(s + p)⊗t₁ᵤ pseudo-Jahn–Teller model: fifth level of a sector

A level |s⟩ (σz = −1) and three degenerate levels |i⟩ (σz = +1) are mixed by three degenerate vibrations aᵢ. Their number of quanta, N = Σaᵢ†aᵢ, has no cut-off, and in units of one quantum
H = N + σz + Σᵢ(|s⟩⟨i| + |i⟩⟨s|)(aᵢ + aᵢ†).
Enclose the fifth-lowest eigenvalue E among the states that H connects to |s⟩ with no quanta.

Bounds are rounded outwards (lower ones down, upper ones up). Gaps come from the printed numbers.

Rotations and reflections leave one state for each N: (Σaᵢ†²)ʲ on the starting state for N = 2j, and Σaᵢ†|i⟩⟨s| on that for N = 2j+1. Raising an |s⟩ state gives Σaᵢaᵢ† = N + 3 as the squared norm, and lowering it gives N. In this chain d(n) = ⟨n|H|n⟩ and β(n) = ⟨n−1|H|n⟩², counting sites from 0.
d(2j) = 2j − 1, β(2j) = 2j.
d(2j+1) = (2j+1) + 1 = 2j + 2, β(2j+1) = 2j+3.
Thus d = −1, 2, 1, 4, 3, 6, 5, 8, … and β = 0, 3, 2, 5, 4, 7, 6, 9, ….

For any weight q > 0, a link can lower the energy by at most qψ(n)² + (β/q)ψ(n−1)², by a completed square. So H ≥ diag R, with R(n) = d(n) − q(n) − β(n+1)/q(n+1) and q(0) = 0. For the tail, q(2j) = 0.32(2j) and q(2j+1) = 0.4(2j+3) give
R(2j) = 2j − 1 − 0.32(2j) − 2.5 = 1.36j − 3.5,
R(2j+1) = 2j + 2 − 0.4(2j+3) − 3.125 = 1.2j − 2.325.
Beyond site 14, R(n) ≥ R(15) = 6.075 ≥ x = 3.154, so there the pivots of H − x, eliminated inwards by p(n) = d(n) − x − β(n+1)/p(n+1), are at least q(n). From q(15) = 6.8, rounding down:
p(14): 9.846 − 17/6.8 → 7.346
p(13): 10.846 − 14/7.346 → 8.94
p(12): 7.846 − 15/8.94 → 6.168
p(11): 8.846 − 12/6.168 → 6.9
p(10): 5.846 − 13/6.9 → 3.961
p(9): 6.846 − 10/3.961 → 4.321
p(8): 3.846 − 11/4.321 → 1.3
p(7): 4.846 − 8/1.3 → −1.308
p(6): 1.846 + 9/1.308 → 8.726
p(5): 2.846 − 6/8.726 → 2.158
p(4): −0.154 − 7/2.158 → −3.398
p(3): 0.846 + 4/3.398 → 2.023
p(2): −2.154 − 5/2.023 → −4.626
p(1): −1.154 + 2/4.626 → −0.722
p(0): −4.154 + 3/0.722 → 0.001
With four negative pivots, Sylvester's law of inertia allows at most four levels below x, so E ≥ 3.154.

Cutting the chain after site 14 can only raise each level (Ritz). At x = 3.156, rounding up:
p(14): 9.844 → 9.844
p(13): 10.844 − 14/9.844 → 9.422
p(12): 7.844 − 15/9.422 → 6.252
p(11): 8.844 − 12/6.252 → 6.925
p(10): 5.844 − 13/6.925 → 3.967
p(9): 6.844 − 10/3.967 → 4.324
p(8): 3.844 − 11/4.324 → 1.301
p(7): 4.844 − 8/1.301 → −1.305
p(6): 1.844 + 9/1.305 → 8.741
p(5): 2.844 − 6/8.741 → 2.158
p(4): −0.156 − 7/2.158 → −3.399
p(3): 0.844 + 4/3.399 → 2.021
p(2): −2.156 − 5/2.021 → −4.63
p(1): −1.156 + 2/4.63 → −0.724
p(0): −4.156 + 3/0.724 → −0.012
Five are negative, so E < 3.156.

Likewise, with more digits and enough sites to converge, for levels 1 to 6:
level | uncoupled | lower | upper
1 | −1 | −2.0001 | −1.9999
2 | 1 | −0.7441 | −0.7440
3 | 2 | 0.6401 | 0.6402
4 | 3 | 2.0899 | 2.0900
5 | 4 | 3.1545 | 3.1546
6 | 5 | 3.7554 | 3.7555
Levels 5 and 6 stay at least 0.600 apart.

Levels 4 to 6 have the mean spacing D ≈ 0.833. Each row is a separate certificate, whose pivots keep more digits than the worked ones.
last site kept | lower (pivots) | upper (chain cut there) | gap/D | time
4 | 0.07 (tail) | 6.28 | 7.5 | 3 ms
6 | 1.27 (tail) | 3.93 | 3.2 | 3 ms
8 | 2.47 (tail) | 3.26 | 0.95 | 3 ms
11 | 3.142 | 3.164 | 0.026 | 4 ms
15 | 3.154491 | 3.154525 | 4.1e-5 | 4 ms
18 | 3.154511277 | 3.154511323 | 5.5e-8 | 5 ms
(tail): set by the least R further out.

The uncertified eigenvector's largest weights are 57.0% on site 1, 9.9% on site 0 and 6.6% on site 8, with ⟨N⟩ ≈ 2.48 and ⟨σz⟩ ≈ 0.458.